CH₃⁸⁺ as a chain of two pairs: a lower bound from the local energy, built term by term

An electron moves around these fixed nuclei, with positions (x, y, z) in bohr:
  1: charge 6 at (0, 0, −0.008)
  2: charge 1 at (0, 0, 0.232)
  3: charge 1 at (0, 0, 0.592)
  4: charge 1 at (0, 0, 0.832)
E is the ground-state energy. In atomic units, without the constant repulsion between the nuclei, H = −∇²/2 + V, where V is the sum over the nuclei of −(charge)/(distance from the nucleus). Write Δ for ∇².
A variational calculation with many Gaussians gives E ≈ −24.705 (computed). The task is to prove a lower bound without a basis set.

Terms that are alike share a coefficient, and are written as sums:
  Σ is over all the nuclei
  Σ_A is over nucleus 1
  Σ_B is over nucleus 2
  Σ_C is over nucleus 3
  Σ_D is over nucleus 4
  Σ_K is over the pair (1, 2), 0.24 apart
  Σ_L is over the pair (3, 4), 0.24 apart
  Σ_M is over the pair (2, 3), 0.36 apart
Inside a sum, a is the electron's distance from the first nucleus and b from the second. So |∇a| = 1 and Δa = 2/a, and c = ∇a·∇b is the cosine of the angle between the directions to the two nuclei. Also r² = x² + y² + z².

The local energy of φ = exp(−S) is
  W = Hφ/φ = V + ΔS/2 − |∇S|²/2.
For any state ψ, integration by parts gives ⟨ψ|H − W|ψ⟩ = ∫|∇ψ − ψ∇φ/φ|²/2 ≥ 0, so E ≥ inf W (Barta's inequality). Here S must be finite inside the region. It may have cusps, but no kink across a surface, which would add a delta function to W. W is concave in the coefficients of S, so optimizing them is a convex problem with one constraint for each configuration, and only a few constraints are active. Adding a multiple of f to S changes W at the rate Δf/2 − ∇S·∇f. It can raise the best bound by at most its coefficient times the sum of these rates, weighted by the active constraints' Lagrange multipliers. Limits are for ε → 0⁺. Where W diverges, the constraint is that its leading coefficient is not negative, and the rates are those of that coefficient. The rates use the printed coefficients. Multipliers and optimized values are only computed. The multipliers add up to 1, apart from those where W diverges, and negligible ones are left out. “Proved” means that W ≥ the bound was verified for all configurations by interval arithmetic on boxes, with 1/r as a coordinate far away, and with each pole bounded through its coefficient. Proved bounds are rounded down, and the gaps and their percentages come from the bounds and E as printed.

Start with S = α Σ_A(a) + β Σ_B(a) + γ Σ_C(a) + δ Σ_D(a), a product of orbitals on all the nuclei. W's poles at the nuclei must not be negative, so α ≥ 6, β ≥ 1, γ ≥ 1 and δ ≥ 1. But far away all the ∇a are parallel, so |∇S|² tends to at least 81, and the best bound is only −81/2. S needs each cusp only near its own nucleus.

Each new term comes from a scan of simple ones, with additive constants sized from the variational calculation. Every candidate in turn is added, with all the coefficients roughly optimized, and one is picked by how close its bound comes to the computed E, with a penalty for a long formula. The other candidates shown are sampled afterwards, favouring those that gain, but leaving out any that beat it or nearly tie. Pairs of the candidates shown are tried too, though some may be skipped. A pair is kept only if it looks clearly better than those tried that include the term picked and have no tiny coefficient. The search also tries dropping a term that it added earlier, or changing any additive constant in it. These tries are reported only when they are adopted.

Round 1. About 310 candidates are tried for a term ηf, including these:
  f = Σ_D(√(0.1 + a²)), Δf = Σ_D(3/√(0.1 + a²) − a²/((0.1 + a²)√(0.1 + a²))).
  f = Σ_B(1/(0.01 + a²)), Δf = Σ_B(8a²/(0.01 + a²)³ − 6/(0.01 + a²)²).
  f = ln(5 Σ_A(exp(−5a)) + Σ_B(exp(−5a)) + Σ_C(exp(−5a)) + Σ_D(exp(−5a))).
  f = Σ_L((a − b)⁴), Δf = Σ_L(8(a − b)³/a − 8(a − b)³/b + 24(1 − c)(a − b)²).
  f = Σ_L((a − b)²), Δf = Σ_L(12 − 4a/b − 4b/a − 4c).
  f = 1/Σ(1/(1 + a)), for which, with m for the sum, ∇m = Σ((−1/(1 + a)²)∇a), Δm = Σ(2/(1 + a)³ − 2/(a(1 + a)²)) and Δf = 2|∇m|²/m³ − Δm/m².
  f = Σ_C(√(0.1 + a²)), Δf = Σ_C(3/√(0.1 + a²) − a²/((0.1 + a²)√(0.1 + a²))).
With all the coefficients optimized again:
  f | best η | bound
  Σ_D(√(0.1 + a²)) | no gain (meaning under about 1% of what is left to gain)
  Σ_B(1/(0.01 + a²)) | no gain
  ln(5 Σ_A(exp(−5a)) + Σ_B(exp(−5a)) + Σ_C(exp(−5a)) + Σ_D(exp(−5a))) | −0.49 | −25.1
  Σ_L((a − b)⁴) | −9.3 | −36.8
  Σ_L((a − b)²) | −0.96 | −36.0
  1/Σ(1/(1 + a)) | 21 | −25.8
  Σ_C(√(0.1 + a²)) | −11 | −26.7
Keep ln(5 Σ_A(exp(−5a)) + Σ_B(exp(−5a)) + Σ_C(exp(−5a)) + Σ_D(exp(−5a))), so that S = α Σ_A(a) + β Σ_B(a) + γ Σ_C(a) + δ Σ_D(a) + η ln(5 Σ_A(exp(−5a)) + Σ_B(exp(−5a)) + Σ_C(exp(−5a)) + Σ_D(exp(−5a))).
With η = −0.5, δ = −0.5, γ = 0.77, β = 0.082 and α = 3.76, E ≥ −25.14 is proved, which leaves a gap of 0.44 to the computed E.
At the optimum, the active constraints are:
  (1) (0.199, 0, 0.113), 0.23 from nuclei 1 and 2: multiplier 0.71
  (2) (0, 0, −0.1), 0.092 from nucleus 1: multiplier 0.29
  (3) (ε, 0, 0.232), on nucleus 2: εW → β − 1.84η − 1 (to three digits), multiplier 0.42

Round 2. About 280 candidates are tried for a term ζf, including these:
  f = Σ_K(b/(0.5 + a)), Δf = Σ_K(2/(b(0.5 + a)) − 2b/(a(0.5 + a)²) − 2c/(0.5 + a)² + 2b/(0.5 + a)³).
  f = ln(Σ(a)), for which, with m for the sum, ∇m = Σ((1)∇a), Δm = Σ(2/a) and Δf = Δm/m − |∇m|²/m².
  f = Σ_M(ln(a² + b²)), Δf = Σ_M(12/(a² + b²) − 4a²/(a² + b²)² − 4b²/(a² + b²)² − 8abc/(a² + b²)²).
  f = Σ_M(ab/(0.2 + a + b)), Δf = Σ_M(2a/(b(0.2 + a + b)) + 2b/(a(0.2 + a + b)) + 2c/(0.2 + a + b) − 2a(2 + c)/(0.2 + a + b)² − 2b(2 + c)/(0.2 + a + b)² + 4ab(1 + c)/(0.2 + a + b)³).
Two more from the sample are left out, because their weighted sums of rates are unreliable.
With all the coefficients optimized again:
  f | rates at (1), (2), (3) | weighted sum | best ζ | bound
  Σ_K(b/(0.5 + a)) | 1.5, −11, 1.4 | −1.5 | −0.21 | −24.89
  ln(Σ(a)) | 0.40, −6.8, 0.83 | −1.3 | −0.22 | −24.96
  Σ_M(ln(a² + b²)) | 3.9, −19, 0 | −2.7 | −0.047 | −25.07
  Σ_M(ab/(0.2 + a + b)) | 0.406, −2.14, 0.643 | −0.062 | −1.0 | −25.10
Keep Σ_K(b/(0.5 + a)), so that S = α Σ_A(a) + β Σ_B(a) + γ Σ_C(a) + δ Σ_D(a) + η ln(5 Σ_A(exp(−5a)) + Σ_B(exp(−5a)) + Σ_C(exp(−5a)) + Σ_D(exp(−5a))) + ζ Σ_K(b/(0.5 + a)).
With ζ = −0.21, η = −0.39, δ = −0.11, γ = 0.24, β = 0.606 and α = 4.053, E ≥ −24.896 is proved, which leaves a gap of 0.19.
At the optimum, the active constraints are:
  (1) (0, 0, −0.14), 0.13 from nucleus 1: multiplier 0.39
  (2) (0.29, 0, 0.25), 0.29 from nucleus 2: multiplier 0.37
  (3) (0.045, 0, 0.085), 0.10 from nucleus 1: multiplier 0.21
  (4) (0, 0, 0.31), 0.078 from nucleus 2: multiplier 0.03

Round 3. About 270 candidates are tried for a term κf, including these:
  f = z/√(0.1 + r²), Δf = 3r²z/((0.1 + r²)²√(0.1 + r²)) − 5z/((0.1 + r²)√(0.1 + r²)).
  f = Σ_A(1/(0.1 + a²)), Δf = Σ_A(8a²/(0.1 + a²)³ − 6/(0.1 + a²)²).
  f = z/√(0.01 + r²), Δf = 3r²z/((0.01 + r²)²√(0.01 + r²)) − 5z/((0.01 + r²)√(0.01 + r²)).
  f = ln(Σ(exp(−6a))), for which, with m for the sum, ∇m = Σ((−6 exp(−6a))∇a), Δm = Σ((36 − 12/a) exp(−6a)) and Δf = Δm/m − |∇m|²/m².
  f = Σ_K(ab/(a + b)), Δf = Σ_K(2a/(b(a + b)) + 2b/(a(a + b)) + 2c/(a + b) − 2a(2 + c)/(a + b)² − 2b(2 + c)/(a + b)² + 4ab(1 + c)/(a + b)³).
  f = Σ_K(1/(a + b)), Δf = Σ_K(−2/(a(a + b)²) − 2/(b(a + b)²) + 4(1 + c)/(a + b)³).
With all the coefficients optimized again:
  f | rates at (1), (2), (3), (4) | weighted sum | best κ | bound
  z/√(0.1 + r²) | 24, −5.3, −18, −13 | 3.2 | 0.034 | −24.815
  Σ_A(1/(0.1 + a²)) | −48, 65, −120, 64 | −18 | −0.0024 | −24.853
  z/√(0.01 + r²) | 54, −3.6, −73, −12 | 4.0 | 0.0087 | −24.871
  ln(Σ(exp(−6a))) | 0.63, 14, −25, −24 | −0.54 | −0.013 | −24.887
  Σ_K(ab/(a + b)) | −0.19, −1.4, −0.18, 3.6 | −0.52 | −0.13 | −24.835
  Σ_K(1/(a + b)) | 43, 23, −190, 34 | −14 | no gain
Keep z/√(0.1 + r²), so that S = α Σ_A(a) + β Σ_B(a) + γ Σ_C(a) + δ Σ_D(a) + η ln(5 Σ_A(exp(−5a)) + Σ_B(exp(−5a)) + Σ_C(exp(−5a)) + Σ_D(exp(−5a))) + ζ Σ_K(b/(0.5 + a)) + κz/√(0.1 + r²).
With κ = 0.03, ζ = −0.21, η = −0.37, δ = 0.05, γ = 0.167, β = 0.637 and α = 4.124, E ≥ −24.82 is proved, which leaves a gap of 0.12.
At the optimum, the active constraints are:
  (1) (0.115, 0, 0.003), 0.12 from nucleus 1: multiplier 0.6
  (2) (0.39, 0, 0.19), 0.39 from nucleus 2: multiplier 0.23
  (3) (0, 0, −0.34), 0.33 from nucleus 1: multiplier 0.11
  (4) (0, 0, 0.3), 0.068 from nucleus 2: multiplier 0.06

Round 4. About 270 candidates are tried for a term νf, including these:
  f = Σ_L(ln(a + b)), Δf = Σ_L(2/(a(a + b)) + 2/(b(a + b)) − 2(1 + c)/(a + b)²).
  f = ln(30 Σ_A(exp(−12a)) + Σ_B(exp(−12a)) + Σ_C(exp(−12a)) + Σ_D(exp(−12a))).
  f = ln(Σ_A(exp(−8a)) + Σ_B(exp(−8a)) + 2 Σ_C(exp(−8a)) + Σ_D(exp(−8a))).
  f = ln(Σ_A(exp(−5a)) + Σ_B(exp(−5a)) + 0.7 Σ_C(exp(−5a)) + Σ_D(exp(−5a))).
  f = Σ_M((a − b)²/(a + b)²), Δf = Σ_M(4(a − b)/(a(a + b)²) − 4(a − b)/(b(a + b)²) + 4(1 − c)/(a + b)² − 4(a − b)²/(a(a + b)³) − 4(a − b)²/(b(a + b)³) + 12(1 + c)(a − b)²/(a + b)⁴).
  f = ln(Σ_A(exp(−5a)) + 0.7 Σ_B(exp(−5a)) + Σ_C(exp(−5a)) + Σ_D(exp(−5a))).
One more from the sample is left out, because its weighted sum of rates is unreliable.
With all the coefficients optimized again:
  f | rates at (1), (2), (3), (4) | weighted sum | best ν | bound
  Σ_L(ln(a + b)) | −0.39, −1.7, −5.9, 17 | −0.25 | −0.024 | −24.810
  ln(30 Σ_A(exp(−12a)) + Σ_B(exp(−12a)) + Σ_C(exp(−12a)) + Σ_D(exp(−12a))) | −30, 49, 45, −17 | −2.8 | −0.016 | −24.787
  ln(Σ_A(exp(−8a)) + Σ_B(exp(−8a)) + 2 Σ_C(exp(−8a)) + Σ_D(exp(−8a))) | −8.7, 29, 31, −40 | 2.5 | 0.013 | −24.793
  ln(Σ_A(exp(−5a)) + Σ_B(exp(−5a)) + 0.7 Σ_C(exp(−5a)) + Σ_D(exp(−5a))) | −6.0, 17, 20, −26 | 0.95 | 0.023 | −24.802
  Σ_M((a − b)²/(a + b)²) | 1.5, 2.0, 0.90, −8.0 | 0.98 | 0.0063 | −24.814
  ln(Σ_A(exp(−5a)) + 0.7 Σ_B(exp(−5a)) + Σ_C(exp(−5a)) + Σ_D(exp(−5a))) | −6.4, 17, 20, −22 | 0.95 | 0.023 | −24.801
Keep ln(30 Σ_A(exp(−12a)) + Σ_B(exp(−12a)) + Σ_C(exp(−12a)) + Σ_D(exp(−12a))), so that S = α Σ_A(a) + β Σ_B(a) + γ Σ_C(a) + δ Σ_D(a) + η ln(5 Σ_A(exp(−5a)) + Σ_B(exp(−5a)) + Σ_C(exp(−5a)) + Σ_D(exp(−5a))) + ζ Σ_K(b/(0.5 + a)) + κz/√(0.1 + r²) + ν ln(30 Σ_A(exp(−12a)) + Σ_B(exp(−12a)) + Σ_C(exp(−12a)) + Σ_D(exp(−12a))).
With ν = −0.016, κ = 0.04, ζ = −0.2, η = −0.33, δ = 0.086, γ = 0.167, β = 0.624 and α = 4.113, E ≥ −24.79 is proved, which leaves a gap of 0.085.
At the optimum, the active constraints are:
  (1) (0.076, 0, −0.041), 0.083 from nucleus 1: multiplier 0.28
  (2) (0.36, 0, 0.24), 0.36 from nucleus 2: multiplier 0.27
  (3) (0.1, 0, 0.11), 0.15 from nucleus 1: multiplier 0.24
  (4) (0, 0, −0.4), 0.39 from nucleus 1: multiplier 0.17
  (5) (0, 0, 0.32), 0.088 from nucleus 2: multiplier 0.04

Round 5. About 250 candidates are tried for a term τf, including these:
  f = Σ_A(ln(0.01 + a²)), Δf = Σ_A(6/(0.01 + a²) − 4a²/(0.01 + a²)²).
  f = Σ_L(ab/(a + b)), Δf = Σ_L(2a/(b(a + b)) + 2b/(a(a + b)) + 2c/(a + b) − 2a(2 + c)/(a + b)² − 2b(2 + c)/(a + b)² + 4ab(1 + c)/(a + b)³).
  f = 1/(0.05 + r²), Δf = 8r²/(0.05 + r²)³ − 6/(0.05 + r²)².
  f = Σ_A(1/(0.05 + a²)), Δf = Σ_A(8a²/(0.05 + a²)³ − 6/(0.05 + a²)²).
One more from the sample is left out, because its weighted sum of rates is unreliable.
With all the coefficients optimized again:
  f | rates at (1), (2), (3), (4), (5) | weighted sum | best τ | bound
  Σ_A(ln(0.01 + a²)) | 67, −21, −3.0, −25, −21 | 7.3 | 0.0025 | −24.772
  Σ_L(ab/(a + b)) | −1.09, 0.138, 2.41, −2.94, 4.73 | −0.00014 | no gain
  1/(0.05 + r²) | −420, 98, −27, 120, 140 | −72 | −0.00038 | −24.767
  Σ_A(1/(0.05 + a²)) | −450, 96, −2.8, 130, 140 | −73 | −0.00035 | −24.768
Keep 1/(0.05 + r²), so that S = α Σ_A(a) + β Σ_B(a) + γ Σ_C(a) + δ Σ_D(a) + η ln(5 Σ_A(exp(−5a)) + Σ_B(exp(−5a)) + Σ_C(exp(−5a)) + Σ_D(exp(−5a))) + ζ Σ_K(b/(0.5 + a)) + κz/√(0.1 + r²) + ν ln(30 Σ_A(exp(−12a)) + Σ_B(exp(−12a)) + Σ_C(exp(−12a)) + Σ_D(exp(−12a))) + τ/(0.05 + r²).
With τ = −0.0004, ν = −0.015, κ = 0.04, ζ = −0.22, η = −0.32, δ = 0.04, γ = 0.21, β = 0.6648 and α = 4.125, E ≥ −24.77 is proved, which leaves a gap of 0.065.
At the optimum, the active constraints are:
  (1) (0.12, 0, 0.11), 0.17 from nuclei 1 and 2: multiplier 0.34
  (2) (0, 0, −0.28), 0.27 from nucleus 1: multiplier 0.29
  (3) (0.36, 0, 0.26), 0.36 from nucleus 2: multiplier 0.23
  (4) (0.044, 0, −0.023), 0.046 from nucleus 1: multiplier 0.11
  (5) (0, 0, 0.31), 0.078 from nucleus 2: multiplier 0.03

Round 6. About 220 candidates are tried for a term ξf, including these:
  f = Σ_M((a − b)⁴), Δf = Σ_M(8(a − b)³/a − 8(a − b)³/b + 24(1 − c)(a − b)²).
  f = Σ_K(1/(0.1 + ab)), Δf = Σ_K(−2a/(b(0.1 + ab)²) − 2b/(a(0.1 + ab)²) − 2c/(0.1 + ab)² + 2a²/(0.1 + ab)³ + 2b²/(0.1 + ab)³ + 4abc/(0.1 + ab)³).
  f = Σ_D(ln(0.1 + a²)), Δf = Σ_D(6/(0.1 + a²) − 4a²/(0.1 + a²)²).
  f = ln(Σ_A(exp(−12a)) + 0.2 Σ_B(exp(−12a)) + Σ_C(exp(−12a)) + Σ_D(exp(−12a))).
  f = ln(Σ_A(exp(−8a)) + Σ_B(exp(−8a)) + 10 Σ_C(exp(−8a)) + Σ_D(exp(−8a))).
  f = z²/√(0.1 + r²), Δf = −7z²/((0.1 + r²)√(0.1 + r²)) + 3r²z²/((0.1 + r²)²√(0.1 + r²)) + 2/√(0.1 + r²).
One more from the sample is left out, because its weighted sum of rates is unreliable.
With all the coefficients optimized again:
  f | rates at (1), (2), (3), (4), (5) | weighted sum | best ξ | bound
  Σ_M((a − b)⁴) | 0.0548, −0.150, 0.0887, −0.305, 1.07 | −0.0059 | no gain
  Σ_K(1/(0.1 + ab)) | −28, 77, 61, −300, −120 | −9.8 | −0.0013 | −24.758
  Σ_D(ln(0.1 + a²)) | 7.99, −10.3, 1.59, −4.13, 19.9 | 0.24 | 0.030 | −24.761
  ln(Σ_A(exp(−12a)) + 0.2 Σ_B(exp(−12a)) + Σ_C(exp(−12a)) + Σ_D(exp(−12a))) | 8.0, 36, 52, −180, −18 | 4.8 | 0.0031 | −24.759
  ln(Σ_A(exp(−8a)) + Σ_B(exp(−8a)) + 10 Σ_C(exp(−8a)) + Σ_D(exp(−8a))) | −5.7, 27, 14, −88, −34 | −1.6 | −0.0056 | −24.760
  z²/√(0.1 + r²) | 0.12, −7.5, −0.93, 2.7, −6.7 | −2.3 | −0.0092 | −24.756
Keep z²/√(0.1 + r²), so that S = α Σ_A(a) + β Σ_B(a) + γ Σ_C(a) + δ Σ_D(a) + η ln(5 Σ_A(exp(−5a)) + Σ_B(exp(−5a)) + Σ_C(exp(−5a)) + Σ_D(exp(−5a))) + ζ Σ_K(b/(0.5 + a)) + κz/√(0.1 + r²) + ν ln(30 Σ_A(exp(−12a)) + Σ_B(exp(−12a)) + Σ_C(exp(−12a)) + Σ_D(exp(−12a))) + τ/(0.05 + r²) + ξz²/√(0.1 + r²).
With ξ = −0.009, τ = −0.0004, ν = −0.02, κ = 0.042, ζ = −0.236, η = −0.3, δ = 0.088, γ = 0.165, β = 0.7044 and α = 4.1452, E ≥ −24.758 is proved, which leaves a gap of 0.053.

In all, S = 4.1452 Σ_A(a) + 0.7044 Σ_B(a) + 0.165 Σ_C(a) + 0.088 Σ_D(a) − 0.3 ln(5 Σ_A(exp(−5a)) + Σ_B(exp(−5a)) + Σ_C(exp(−5a)) + Σ_D(exp(−5a))) − 0.236 Σ_K(b/(0.5 + a)) + 0.042z/√(0.1 + r²) − 0.02 ln(30 Σ_A(exp(−12a)) + Σ_B(exp(−12a)) + Σ_C(exp(−12a)) + Σ_D(exp(−12a))) − 0.0004/(0.05 + r²) − 0.009z²/√(0.1 + r²)
gives E ≥ −24.758. The gap is 0.21% of the binding energy, −E.